Gap between bands −2 and −1 of a Dirac cone in a hexagonal superlattice with plane group p3m1

In the infinite plane, H = σ·p + U + mσz with p = −i∇ and

U = 0.2 C₁ − 0.1 C₂
m = 0.3
C₁ = cos x + cos y + cos(x − y)
C₂ = sin 2x − sin 2y − sin(2x − 2y)

The coordinates are the phases of the reciprocal basis vectors b₁ and b₂, the second anticlockwise of the first, and energies are in units of ħ|b₁| times the cone's velocity. Reciprocal vectors G = (h, j) have integer entries, and |G|² = h² + hj + j². Number the bands in order as …, −1, 1, …, continuing from the bare cones. Bound Δ = min E₋₁(k) − max E₋₂(k).

Bounds, including those on ‖W‖ and |k| below, are rounded outwards (lower ones down, upper ones up). Percentages and bounds on Δ come from the printed numbers.

Subdivision bounds the two entries of W = U + mσz: −0.26 ≤ 0.3 + 0.2 C₁ − 0.1 C₂ ≤ 0.91 and −0.86 ≤ −0.3 + 0.2 C₁ − 0.1 C₂ ≤ 0.31. So ‖W‖ ≤ 0.91.

H has no lowest level, so a truncated matrix A gives no bound by itself. In the window |E| < 1, and for |k| ≤ 0.578, an omitted wave keeps a margin d = |G| − 0.578 − 0.91 − 1. If every d is positive, the omitted block of H − E has an inverse between ±1/d, even while W is being switched on. So by the Schur complement, with N states kept, bands −2 and −1 lie between levels N/2 − 1 and N/2 of A − R and the same levels of A + R, where R = Σ W|p⟩⟨p|W/d over the omitted states. A bound counts only if it falls inside the window. Where a coarse search puts the edges:

states | least d | E₋₂ at (1/2, 0), in A | certified | E₋₁ at K′, in A | certified
14 | (√3 − 0.578) − 1.91 ≈ −0.76 | −0.6181 | no bound | −0.5100 | no bound
38 | (√7 − 0.578) − 1.91 ≈ 0.16 | −0.5905 | [−0.618, −0.561] | −0.4821 | [−0.514, −0.437]
86 | (√13 − 0.578) − 1.91 ≈ 1.12 | −0.58825 | [−0.58847, −0.58801] | −0.47887 | [−0.47917, −0.47855]
170 | (√25 − 0.578) − 1.91 ≈ 2.51 | −0.58815 | [−0.58815, −0.58814] | −0.47874 | [−0.47874, −0.47873]

In A, E₋₂ is too low with 14, 38 or 86 states, and E₋₁ is too low with 14, 38 or 86 states. The lattice's symmetries, with the spin turned to match and time reversed for each reflection, leave 1/6 of the zone, a triangle with corners Γ = (0, 0), K′ = (2/3, −1/3) and K = (1/3, 1/3).

k | bare cones | E₋₂ | E₋₁
Γ | −1.00, 0 | [−0.863, −0.862] | [−0.252, −0.251]
(1/2, 0) | −0.50, −0.50 | [−0.589, −0.588] | [−0.454, −0.453]
K | −0.58, −0.58 | [−0.624, −0.623] | [−0.476, −0.475]
K′ | −0.58, −0.58 | [−0.613, −0.612] | [−0.479, −0.478]

A is affine in k. On a triangle, the top Ritz value of A + R in the centre's states up to band −2 is convex, and so greatest at a corner. Six triangles give E₋₂ ≤ −0.555, as the worst cell keeps the better bound that the same test gave on a larger cell, from which it was cut:

corners | top Ritz value there | bound kept from a larger cell
Γ, (1/3, −1/6), (1/6, 1/6) | −0.855, −0.690, −0.692 | –
(1/6, 1/6), (1/3, −1/6), (1/3, 1/12) | −0.696, −0.687, −0.632 | –
(1/6, 1/6), (1/3, 1/12), K | −0.687, −0.632, −0.580 | –
(1/3, −1/6), (1/2, −1/4), (1/2, 0) | −0.688, −0.626, −0.548 | −0.555 on (1/3, −1/6), K′, (1/2, 0)
(1/3, −1/6), (1/2, 0), K | −0.658, −0.567, −0.565 | –
(1/2, −1/4), K′, (1/2, 0) | −0.620, −0.595, −0.561 | –

For E₋₁, add to A − R a large multiple of the projector on the centre's states up to band −2. By its rank, the least eigenvalue is still at most the level that bounds E₋₁. That is concave, and so least at a corner. Six triangles give E₋₁ ≥ −0.526:

corners | least eigenvalue there
Γ, (1/3, −1/6), (1/6, 1/6) | −0.254, −0.360, −0.360
(1/6, 1/6), (1/3, −1/6), (1/3, 1/12) | −0.358, −0.360, −0.416
(1/6, 1/6), (1/3, 1/12), K | −0.369, −0.414, −0.526
(1/3, −1/6), (1/2, 0), (1/3, 1/12) | −0.366, −0.485, −0.413
(1/3, −1/6), K′, (1/2, 0) | −0.383, −0.518, −0.477
(1/3, 1/12), (1/2, 0), K | −0.430, −0.464, −0.504

Conversely, E₋₂ ≥ −0.5880735 at about (0.506, −0.012), found by the bisection below, and E₋₁ ≤ −0.4787345 at K′, so Δ ≤ 0.1093390. The slack is the distance to that, as a share of its size. Now bisect the worst cell repeatedly, each half keeping its parent's bound if that is better.

triangles | max E₋₂ ≤ | min E₋₁ ≥ | Δ ≥ | slack | time
6 + 6 | −0.555 | −0.526 | 0.029 | 73% | 0.6 s
24 + 24 | −0.5840 | −0.4793 | 0.1047 | 4.2% | 2.6 s
100 + 100 | −0.5880714 | −0.4787360 | 0.1093354 | 0.0033% | 11 s

So 0.1093354 ≤ Δ ≤ 0.1093390. Discarding the cells whose bounds rule them out puts the maximum within 0.009 of (0.506, −0.012) and the minimum within 0.0091 of K′, up to symmetry, so the gap is indirect.